Using the spin of an open shell in a 2-RDM bound: 4 electrons in 6 orbitals of VH₂⁺

VH₂⁺, linear at the metal. It lies along z. Bond lengths in Å: V–H2, V–H3 1.68. We keep 4 electrons in 6 localized ROHF/def2-SVP orbitals of the triplet, and freeze the other 20. Filled in the mean field: 1 = σ(H2–V–H3). Half filled: 2 = s(H2) − s(H3), 3 = d(V). Empty: 4 = sd(V), 5 = dxz(V), 6 = σ*(H2–V–H3).

H = Σ h_pq E_pq + ½ Σ (pq|rs)(E_pq E_rs − δ_qr E_ps), where E_pq = a_p†a_q + b_p†b_q, and a and b annihilate up and down electrons. Our bounds are for this finite model, defined by these rounded integrals, with h_pq = h_qp, (pq|rs) = (qp|rs) = (rs|pq) and all others zero. Repulsion integrals under 2 were replaced by their mean field. All energies are in millihartree.
h11 = −1690, h22 = −1553, h33 = −1731, h44 = −1504, h55 = −1757, h66 = −1192, h13 = 71, h14 = 127, h16 = 40, h34 = 22, h36 = −29, h46 = −215
(11|11) = 378, (11|22) = 376, (11|33) = 351, (11|44) = 314, (11|55) = 369, (11|66) = 347, (22|22) = 387, (22|33) = 306, (22|44) = 280, (22|55) = 324, (22|66) = 336, (33|33) = 713, (33|44) = 508, (33|55) = 656, (33|66) = 422, (44|44) = 443, (44|55) = 502, (44|66) = 363, (55|55) = 685, (55|66) = 427, (66|66) = 363
(12|12) = 188, (13|13) = 11, (14|14) = 17, (15|15) = 10, (16|16) = 61, (23|23) = 3, (24|24) = 4, (25|25) = 6, (26|26) = 71, (34|34) = 24, (35|35) = 22, (36|36) = 16, (45|45) = 15, (46|46) = 77, (56|56) = 11
(11|13) = −10, (11|14) = −37, (11|16) = 32, (11|34) = −5, (11|36) = 19, (11|46) = 53, (22|13) = −2, (22|14) = −31, (22|16) = 56, (22|34) = −4, (22|36) = 17, (22|46) = 35, (33|13) = −58, (33|14) = −62, (33|16) = −81, (33|34) = −33, (33|36) = 29, (33|46) = 162, (44|13) = −36, (44|14) = −47, (44|16) = −59, (44|34) = −27, (44|36) = 15, (44|46) = 122, (55|13) = −54, (55|14) = −69, (55|16) = −78, (55|34) = −18, (55|36) = 35, (55|46) = 164, (66|13) = −21, (66|14) = −45, (66|34) = −12, (66|36) = 21, (66|46) = 88
(12|23) = 19, (12|24) = −7, (12|26) = 102, (13|14) = 8, (13|16) = 16, (13|36) = −9, (13|46) = −21, (14|16) = 7, (14|36) = −8, (14|46) = −32, (15|35) = 4, (15|45) = −4, (15|56) = −8, (16|34) = 3, (16|46) = −35, (23|26) = 11, (24|26) = −5, (34|36) = 9, (34|46) = −11, (35|45) = −6, (35|56) = −6, (36|46) = 12, (45|56) = 9

How cheaply can we narrow the window on the energy E of the lowest triplet, and how much comes from its spin alone? The variational 2-RDM (two-electron reduced density matrix) lower bound, or bootstrap, is a semidefinite program. Its unknowns are the one- and two-body moments (expectation values), and it minimizes ⟨H⟩ under conditions that the true state meets. The moments that it finds, the minimizer, need not be those of any state. They can be taken real, and averaged over spin rotations and the changes of orbitals' signs that leave H unchanged. For an open shell, averaging over rotations makes the program smaller but the bound weaker. We start with the sum rules ⟨N⟩ = 4, ⟨E_pq N⟩ = 4⟨E_pq⟩ and ⟨S²⟩ = 2, and with ⟨O†O⟩ ≥ 0 for every O that removes two electrons (the P condition), adds two (Q) or moves one (G). Our plan from the start is to take the state with Sz = S in place of the average over rotations. In the first step we compare that with some cheap conditions, and then we set a target for the gap. At each later step we try further conditions, going on to larger ones, up to a limit, if none gains much. We shortlist them by their results, and from that list keep the cheapest that meets the target, or else the cheapest that gains at least two thirds as much as the best.

For orbital 1, say, α1 = a1†a1, β1 = b1†b1, α1′ = 1 − α1, n1 = E11, m1 = 2 − n1, q1 = n1 − 1, S1 is its spin, and s1 projects on single occupation. A configuration lists the number of electrons in each orbital. The upper bound comes from a truncated configuration-interaction (CI) trial state, here CI in the configurations 211000, 111001, 011002, 110101, 111100, 110020, 011200, 012001, 210100, 011020, 210001 and 012100, at −4755.137. Its main configurations, with their weights rounded down, are 211000 96.1%, 111001 3.1%, 011002 0.46%, 110101 0.08%, 111100 0.06%, 011200 0.03%. We build several such states with the help of full CI, which is affordable here, and pick one with a small error. Full CI also guides the search, by showing how much is left to gain. Numbers are computed in floating point unless they are called proved. Proved bounds are rounded outwards. Unproved energies and gains can be off by 1 in their last digit, as we round them so that they add up. Working uses the printed numbers, an expectation value given without working uses the unrounded moments, and a 0 may be a small number rounded.

Step 1. P, Q and G give −4763.104, which leaves a gap of 7.967. We show a few of the moments, rounded, in units of 10⁻⁴. We mostly pick ones that differ a lot from the trial state's, or that a test below depends on.
moment | meaning | trial state | minimizer
n4 | electrons in sd(V) | 23 | 307
q2 | excess electrons in orbital 2 | 0 | 11
s2 | orbital 2 singly occupied | 10000 | 9727
s3 | d(V) singly occupied | 9984 | 9784
S2·S3 | spin correlation of orbital 2 and d(V) | 2338 | 2445
E61 | an electron from σ(H2–V–H3) to σ*(H2–V–H3) | −456 | −512
E21² | a pair from σ(H2–V–H3) to orbital 2 | 0 | −275
Against the trial state, the minimizer changes the terms of H that move no electrons by +14.49. Among the others, it saves most on moving an electron from σ(H2–V–H3) to σ*(H2–V–H3) (−6.74), then a pair from σ(H2–V–H3) to orbital 2 (−5.18), then a pair from σ(H2–V–H3) to σ*(H2–V–H3) (−2.20).

In this step we search separately for inequalities that involve the total spin, and reserve up to two numbered tests for them, even if other kinds of test promise more. To find the other numbered tests, we scan thousands of simple inequalities at the minimizer, and pick a few that it breaks, favouring short ones with a large estimated gain.

(1) Let T = S2 + S6, the spin of orbital 2 and σ*(H2–V–H3), and R = S − T. They must couple to spin 1, so T·S = ½(S² + T² − R²) is 0 if T² = 0, and otherwise has these ranges: T² = ¾, −½ to 1; T² = 2, −1 to 2. So 4 T² − 3 T·S ≥ 0.
⟨T²⟩ = ⟨¾ s2 + ¾ s6 + 2 S2·S6⟩ = ¾(9727) + ¾(199) + 2(−275) = 6894.5
⟨T·R⟩ = ⟨S1·S2 + S2·S3 + S2·S4 + S2·S5 + S1·S6 + S3·S6 + S4·S6 + S5·S6⟩ = −75 + 2445 + 50 + 38 + (−14) + 39 + 50 + 26 = 2559
With T·S = T² + T·R, ⟨4 T² − 3 T·S⟩ = ⟨T² − 3 T·R⟩ = 6894.5 − 3(2559) = −782.5, which is impossible. The trial state gives 249. Mixing in 782.5/1031.5 ≈ 76% of the trial state would repair it, so alone it can close at most that much of the gap.

(2) While d(V) holds one electron, the other orbitals have spin ½ or 3/2, to make 1 in all. Then S3·S = ½(S² + S3² − (S − S3)²) is 1 or −½. So S3·S ≤ s3.
⟨S3·S⟩ = ⟨¾ s3 + S1·S3 + S2·S3 + S3·S4 + S3·S5 + S3·S6⟩ = ¾(9784) + 70 + 2445 + 10 + 6 + 39 = 9908
⟨s3 − S3·S⟩ = 9784 − 9908 = −124, which is impossible. The trial state gives 15.9.

(3) An orbital that is empty or doubly occupied acts as a spin ½ (Anderson's pseudospin), which adding a pair flips. W = ¼[(n1 − 1)(n2 − 1) − (E12² + E21²)] is a product of the pseudospins of σ(H2–V–H3) and orbital 2. It is ¼ or −¾ if neither is singly occupied, and otherwise 0. So W ≤ ¼(1 − s2).
⟨¼(1 − s2) − W⟩ = ⟨¼ − ¼ q2 − ¼ s2 + ¼ m1q2 + ½ E21²⟩ = 2500 − ¼(11) − ¼(9727) + ¼(79) + ½(−275) ≈ −52, which is impossible. The trial state gives 0.

Erdahl's T1 condition is ⟨O†O + OO†⟩ ≥ 0 for any sum O of products of three annihilators. The three-body terms cancel. T2 is like T1, but for products of a creator followed by two annihilators. Three sets in braces give the orbitals for each of O's three factors. Doublet or quartet limits O to that spin.
A condition's cost is its number of Lagrange multipliers: one for an equation or inequality, and r(r + 1)/2 for each spin block with r rows, which makes 2034 for P, Q and G. Its least eigenvalue is that of its matrix at the current minimizer, in the moments' units, with a row for each distinct product of operators. Its gain is the rise in the bound when we add it and solve again.
Instead of averaging over rotations, we can take the member |ψ⟩ of the multiplet with Sz = S. Its up and down moments are then separate unknowns, the sum rules say that N↑ − 3, N↓ − 1 and S₊ = Σ a_p†b_p annihilate it, and each block has one change in Sz instead of one spin.
To search for good orbitals for a type of condition, we estimate the gains of many choices, solve with up to three of the most promising, and list the best. Other candidates may just take the orbitals of a numbered test. In all we solve with 11 conditions, and list 10.
condition | cost | least eigenvalue | gain
(1) alone | 1 | – | 0.649
(2) alone | 1 | – | 0.197
(3) alone | 1 | – | 0.264
(1) for every choice of orbitals | 15 | – | 0.657
(3) for every choice of orbitals | 30 | – | 0.276
quartet T2 on {1,6}†{1,4,6}{2,4,6} | 78 | −141 | 2.139
T2 on {1,6}†{1,2}{2,6} | 126 | −139 | 2.304
quartet T1 | 210 | −80 | 0.466
T1 on {1,2,6}{1,4,6}{2,3,4,6} | 650 | −178 | 5.019
P, Q and G for Sz = S | 5772 | – | 7.195
Taking Sz = S gains most in this table, but we put a low cap on the others' cost. Adding all of T1 instead would gain 5.735 at a cost of 2695. As planned, we take Sz = S from now on, and the gap falls to 0.772. We set a target of 0.2.

Step 2.
moment | meaning | trial state | minimizer
q3 | excess electrons in d(V) | −10 | −106
m1q3 | holes in σ(H2–V–H3) times excess electrons in d(V) | −5 | −115
q3n4 | excess electrons in d(V) times electrons in sd(V) | −9 | −92
α3 − β3 | spin density of d(V) | 9968 | 9857
α4 − β4 | spin density of sd(V) | 4 | 88

Spin-resolved P, Q and G count only the part of O|ψ⟩ whose spin equals its Sz = M ≥ 0. With O′ = [S₊, O] and O″ = [S₊, O′], its squared norm is ⟨O†O⟩ − ⟨O′†O′⟩/(2M + 2) + ⟨O″†O″⟩/(2(2M + 2)(2M + 3)).
(4) O = 5 a3a6 + a1a3 leads to M = 0, and has O′ = a3b1 + b3a1 + 5 a6b3 + 5 b6a3 and O″ = −2 b3b1 − 10 b6b3.
⟨O†O⟩ = ⟨α3 − α1′α3 + 25 α3α6 − 10 a6†a1α3⟩ = 9876 − 50 + 25(197) − 10(426) = 10491
⟨O′†O′⟩ = ⟨α3 + β3 − β1′α3 − α1′β3 − 2 a1†b3†b1a3 + 25 β3α6 + 25 α3β6 − 50 a3†b6†b3a6 − 10 a6†a1β3 + 10 a6†b3†b1a3 + 10 a3†b6†b3a1 − 10 b6†b1α3⟩ = 9876 + 19 − 315 − 5 − 2(−5) + 25(10) + 25(114) − 50(−20) − 10(1) + 10(243) + 10(16) − 10(−881) = 25075
⟨O″†O″⟩ = ⟨4 β3 − 4 β1′β3 + 100 β3β6 − 40 b6†b1β3⟩ = 4(19) − 4(19) + 100(0) − 40(0) = 0
So the part with that spin has a squared norm proportional to 12⟨O†O⟩ − 6⟨O′†O′⟩ + ⟨O″†O″⟩ = 12(10491) − 6(25075) + 0 = −24558, which is impossible. The trial state gives 1372.

(5) X = α3 + β3 + α4 + α5 − 1 takes integer values, so X(X − 1) ≥ 0.
⟨½X(X − 1)⟩ = ⟨1 − α3 − β3 − α4 − α5 + α3β3 + α3α4 + β3α4 + α3α5 + β3α5 + α4α5⟩ = 10000 − 9876 − 19 − 105 − 62 + 3 + 14 + 10 + 4 + 1 + 18 = −12, which is impossible. The trial state gives 6.1. So alone it can close at most 12/18.1 ≈ 66% of the gap.

(6) This tests the amplitude for moving an electron from σ(H2–V–H3) to σ*(H2–V–H3) with the T2 operators u = a3†b1a2, v = a4†a1b2 and w = a3†b2a6, writing (u,v) for ⟨u†v + vu†⟩.
(u,u) = ⟨β1α2α3′ + β1′α2′α3⟩ = ⟨α2 − β1′α2 + β1′α3 − α2α3⟩ = 9754 − 179 + 315 − 9710 = 180
(v,v) = ⟨α1β2α4′ + α1′β2′α4⟩ = ⟨β2 − α1′β2 + α1′α4 − β2α4⟩ = 240 − 14 + 59 − 45 = 240
(w,w) = ⟨β2α3′α6 + β2′α3α6′⟩ = ⟨α3 − β2α3 + β2α6 − α3α6⟩ = 9876 − 193 + 221 − 197 = 9707
(u,v) = 0
(u,w) = ⟨a6†b2†b1a2⟩ = −1455
(v,w) = ⟨−a4†a6†a3a1⟩ = −514
For O = 6u + 2v + w, (O,O) = 36(180) + 4(240) + 9707 + 24(0) + 12(−1455) + 4(−514) = −2369, which is impossible. The trial state gives 690.

T2′ extends T2 by letting each of its two squares add its own single annihilators, on any of the same orbitals, to O. Braces limit O to some orbitals. We can ask that a few orbitals have a positive reduced density matrix, with only the electron numbers and spins that the other orbitals can complete. Its higher moments are new unknowns, shared with any other condition on those orbitals.
We solve with 16 conditions, and list 12.
condition | cost | least eigenvalue | gain
(5) alone | 1 | – | 0.046
(6) with any coefficients | 6 | −59 | 0.049
(5) for every choice of orbitals | 60 | – | 0.047
density matrix of {1,2,6} | 116 | – | 0.185
T2 on {2,3} | 116 | −16 | 0.011
T2 on {3,4}†{2}{1,6} | 176 | −64 | 0.093
density matrices of {1,2,3}, {1,2,6} and {1,4,6} | 348 | – | 0.325
T1 on {2,6}{1,2,4}{1,2,4} | 400 | −22 | 0.326
T2′ on {2}†{1,6}{3,4} | 526 | −51 | 0.071
spin-resolved P | 906 | −141 | 0.342
spin-resolved Q | 906 | −8.4 | 0.007
spin-resolved G | 3960 | −109 | 0.316
We keep the density matrices of {1,2,3}, {1,2,6} and {1,4,6}, and the gap falls to 0.447.

Step 3. The unit is now 10⁻⁵.
moment | meaning | trial state | minimizer
q3 | excess electrons in d(V) | −95 | −600
m1q3 | holes in σ(H2–V–H3) times excess electrons in d(V) | −48 | −726
α3 − β3 | spin density of d(V) | 99681 | 99119
α4 − β4 | spin density of sd(V) | 42 | 431
E41E63 | electrons from σ(H2–V–H3) to sd(V) and from d(V) to σ*(H2–V–H3) | 3851 | 5450

(7) X = α2 + α6 − α1′ − β3 − β4 takes integer values, so X(X − 1) ≥ 0.
⟨½X(X − 1)⟩ = ⟨α1′ + β3 + β4 − α1′α2 + α1′β3 + α1′β4 − α1′α6 − α2β3 − α2β4 + α2α6 + β3β4 − β3α6 − β4α6⟩ = 855 + 141 + 134 − 843 + 45 + 48 − 750 − 141 − 134 + 763 + 0 − 94 − 57 = −33, which is impossible. The trial state gives 44. So alone it can close at most 33/77 ≈ 43% of the gap.

We solve with 11 conditions, and list 9.
condition | cost | least eigenvalue | gain
(7) alone | 1 | – | 0.015
density matrix of {1,3,6} | 116 | – | 0.047
T2 on {1,2} | 116 | 82 | 0.000
T2′ on {3}†{6}{1,3,6} | 188 | −91 | 0.014
T1 on {2}{1,4}{1,3,4,6} | 336 | −248 | 0.183
density matrices of {1,3,4}, {1,3,5} and {1,3,6} | 348 | – | 0.072
spin-resolved Q | 906 | −13 | 0.000
spin-resolved P | 906 | −795 | 0.168
spin-resolved G | 3960 | −627 | 0.158
We keep T1 on {2}{1,4}{1,3,4,6}, and the gap falls to 0.264.

Step 4.
moment | meaning | trial state | minimizer
n5 | electrons in dxz(V) | 68 | 347
q2n4 | excess electrons in orbital 2 times electrons in sd(V) | 0 | 15
α3 − β3 | spin density of d(V) | 99681 | 99400
α5 − β5 | spin density of dxz(V) | 0 | 185
E51² | a pair from σ(H2–V–H3) to dxz(V) | −1867 | −3889
Against the trial state, the minimizer changes the terms of H that move no electrons by +0.635. Among the others, it saves most on moving a pair from σ(H2–V–H3) to dxz(V) (−0.202), then two electrons from σ(H2–V–H3) and d(V) to sd(V) and σ*(H2–V–H3) (−0.195), then an electron from σ(H2–V–H3) to σ*(H2–V–H3) (−0.154).

(8) This tests a diagonal element of T2 on orbital 2 and sd(V), with u = a4†a2b2.
(u,u) = ⟨α2β2α4′ + α2′β2′α4⟩ = ⟨α4 + α2β2 − α2α4 − β2α4⟩ = 283 + 3 − 216 − 83 = −13, which is impossible. The trial state gives 0.

We solve with 12 conditions, and list 10.
condition | cost | least eigenvalue | gain
(8) alone | 1 | – | 0.002
density matrix of {2,4} | 21 | – | 0.002
T2 on {2,4} | 116 | −13 | 0.002
density matrix of {1,3,6} | 116 | – | 0.031
T2′ on {3}†{6}{1,3,6} | 188 | −30 | 0.003
density matrices of {1,2,4}, {1,3,5} and {1,3,6} | 348 | – | 0.058
T1 on {1,4}{4,6}{1,3,6} | 400 | −21 | 0.014
spin-resolved P | 906 | −337 | 0.080
spin-resolved Q | 906 | 0 | 0.000
spin-resolved G | 3960 | −210 | 0.071
We keep spin-resolved P, and the gap falls to 0.184.

That meets the target. All three spin-resolved conditions, in place of our additions, would leave 0.370. Leaving out each addition in turn would lose 0.036, 0.095 and 0.080. For comparison, P, Q and G for Sz = S would leave 0.105 with all of T1 at a cost of 8610, or 0.060 with all of T2′ at a cost of 109632.

For the conditions that we kept, the Lagrange multipliers write H as a constant plus terms with nonnegative expectation values (a sum-of-squares certificate, too long to print). Rounding them and the trial state, checking in exact arithmetic and rounding the result outwards proves −4755.322 ≤ E ≤ −4755.137.
Evaluating the certificate in the trial state shows where the remaining gap is, rounded so as to add up: 0.012 in P, 0.080 in G, 0.024 in the density matrices of {1,2,3}, {1,2,6} and {1,4,6}, 0.040 in T1 on {2}{1,4}{1,3,4,6} and 0.028 in spin-resolved P. The other condition has under 0.001. Full CI gives −4755.197, so 0.060 of the gap is the trial state's own error.